Two biased qubits with ZZ coupling, and one mode with bond coupling

With Pauli matrices X, Y, Z and an untruncated oscillator a, in units of a's quantum,
H = 0.5(X₁ + X₂) + 0.25(Z₁ + Z₂) − 0.5Z₁Z₂ + a†a + 0.6Z₁Z₂(a + a†).
Bound the ground energy E from below, by sums of squares and by constraints on the ground state's moments.

Bounds are rounded outwards (lower ones down, upper ones up). Gaps and percentages come from the printed numbers, unless stated otherwise.

H is real and commutes with the relabelling (2 → 1, 1 → 2). A Ritz state with up to 8 quanta gives E ≤ −1.58332806, which is S ≈ 0.243 below the uncoupled level at −1.3407. Dropping the square A†A with A = 0.6Z₁Z₂ + a leaves −0.36 + 0.5(X₁ + X₂) + 0.25(Z₁ + Z₂) − 0.5Z₁Z₂, so E ≥ −1.7007, a gap of 0.48 S.

Any other squares A†A may be dropped too, if what remains acts on the qubits alone. Letting A combine a, a† and qubit operators of the same symmetry gives −1.5896, closing 95% of that gap. Further terms in A, the best pair first, with the runners-up in brackets:
Z₁Z₂a and Z₁Z₂a†: −1.5847, 99% closed (in their place, the pair with X₁X₂a would reach about −1.5885 and that with Y₁Y₂a −1.5894).
(Z₁a + Z₂a) and (Z₁a† + Z₂a†): −1.58411, 99% closed (in their place, the pair with X₁X₂a would reach about −1.58460 and that with Y₁Y₂a −1.58460).

Pruned and rounded, such a certificate is H = R + Σ Qᵢⱼvᵢ†vⱼ, with Q positive semidefinite and given by its lower triangle:
v = (1, X₁ + X₂, Y₁Y₂, Z₁Z₂, a, a†, Z₁Z₂a, Z₁Z₂a†),
Q = [0.754; 0.25, 0.087; −0.048, −0.019, 0.007; −0.324, −0.128, 0.039, 0.269; 0.19, 0.065, −0.014, −0.097, 0.051; −0.19, −0.065, 0.014, 0.097, −0.05, 0.051; 0.375, 0.079, 0.018, 0.125, 0.06, −0.06, 0.823; 0.225, 0.079, −0.018, −0.125, 0.06, −0.06, 0.05, 0.075].
Expanding reproduces H's terms with oscillators, here up to adjoints and relabelling:
Z₁Z₂a: 0.375 + 0.225 − 0.097 + 0.097 = 0.6
a†a: 0.051 + 0.051 + 0.823 + 0.075 = 1
a: 0.19 − 0.19 + 0.125 − 0.125 = 0
X₁a: 0.065 − 0.065 = 0
X₁X₂a: −0.018 + 0.018 = 0
Y₁Y₂a: −0.014 + 0.014 = 0
iY₁Z₂a: −0.079 + 0.079 = 0
a²: −0.05 + 0.05 = 0
Z₁Z₂a²: 0.06 − 0.06 = 0
Z₁Z₂a†a: 2·0.06 − 2·0.06 = 0
What remains is R = −1.33 + 0.25(Z₁ + Z₂) − 0.096(X₁X₂ − Y₁Y₂) + 0.268Z₁Z₂, whose lowest eigenvalue gives E ≥ −1.598. This short version closes 87% of the first gap.

Allowing every A that is linear in the oscillator is the same as minimizing ⟨H⟩ over moments of degree 2 with all ⟨A†A⟩ ≥ 0, and gives −1.583361. An eigenstate also has ⟨[H, O]⟩ = 0, which that optimum violates. Of the most violated cases, these four gain most, with shares from unrounded bounds:
[H, X₁X₂a²] = 1.2Y₁Y₂a − 2X₁X₂a² + 0.5i(X₁Y₂a² + Y₁X₂a²) has the mean −0.015. Imposed alone, it closes 36% of what is left.
[H, iX₁Y₂a²] = −1.2iY₁X₂a + 0.5(X₁X₂a² − Y₁Y₂a²) − 2iX₁Y₂a² − X₁Z₂a² has the mean 0.015. Imposed alone, it closes 35% of what is left.
[H, Y₁Y₂a²] = 1.2X₁X₂a − 0.5i(X₁Y₂a² + Y₁X₂a²) − 2Y₁Y₂a² + i(Y₁Z₂a² + Z₁Y₂a²) has the mean 0.013. Imposed alone, it closes 28% of what is left.
[H, iX₁Y₂a†a] = 0.6i(Y₁X₂a − Y₁X₂a†) + 0.5(X₁X₂a†a − Y₁Y₂a†a) − X₁Z₂a†a has the mean 0.0047. Imposed alone, it closes 21% of what is left.
A ground state has ⟨O†[H, O]⟩ ≥ 0 as well, since O cannot lower its energy. One case limits the fourth moment:
O = a²: ⟨1.2Z₁Z₂a†²a + 2a†²a²⟩ ≤ 0.

In the table O runs over the products whose commutator fits the degree, and ⟨Oᵢ†[H, Oⱼ]⟩ is a positive matrix.
constraints | moments | lower bound | gap/S | time
degree 2: squares | 33 | −1.583361 | 1.4e-4 | 10 ms
and [H, O] | 33 | −1.58332835 | 1.2e-6 | 20 ms
and O†[H, O] | 33 | −1.58332830 | 9.9e-7 | 40 ms
degree 4: squares alone | 80 | −1.583361 | 1.4e-4 | 40 ms
and O†[H, O] for O = a² | 80 | −1.5833302 | 8.8e-6 | 40 ms
and [H, O] | 80 | −1.58332812 | 2.5e-7 | 40 ms
and O†[H, O] | 80 | −1.58332807* | 4.1e-8 | 0.1 s
*Proved, but the solver was too inaccurate to tell whether these constraints give more.
Squares of degree 4 alone gain nothing, as their quartic terms cannot cancel. The solver's residuals are bounded with the ground state's ‖aᵏψ‖ ≤ 0.6ᵏ, which follows from taking those powers for O. Maximizing ⟨H⟩ under the last row's constraints gives E ≤ −1.5833280 with no trial state.

With ⟨H⟩ held below the Ritz bound, the sixth row encloses these moments of the equal mixture of ground states:
moment | first row's optimum (uncertified) | proved
⟨X₁⟩ | −0.476 | [−0.4764, −0.4763]
⟨Z₁⟩ | −0.834 | [−0.8342, −0.8340]
⟨Z₁Z₂⟩ | 0.790 | [0.7897, 0.7898]
⟨Z₁Z₂a⟩ | −0.446 | [−0.4463, −0.4462]
⟨a²⟩ | 0.268 | [0.2677, 0.2678]
⟨a†a⟩ | 0.240 | [0.2403, 0.2404]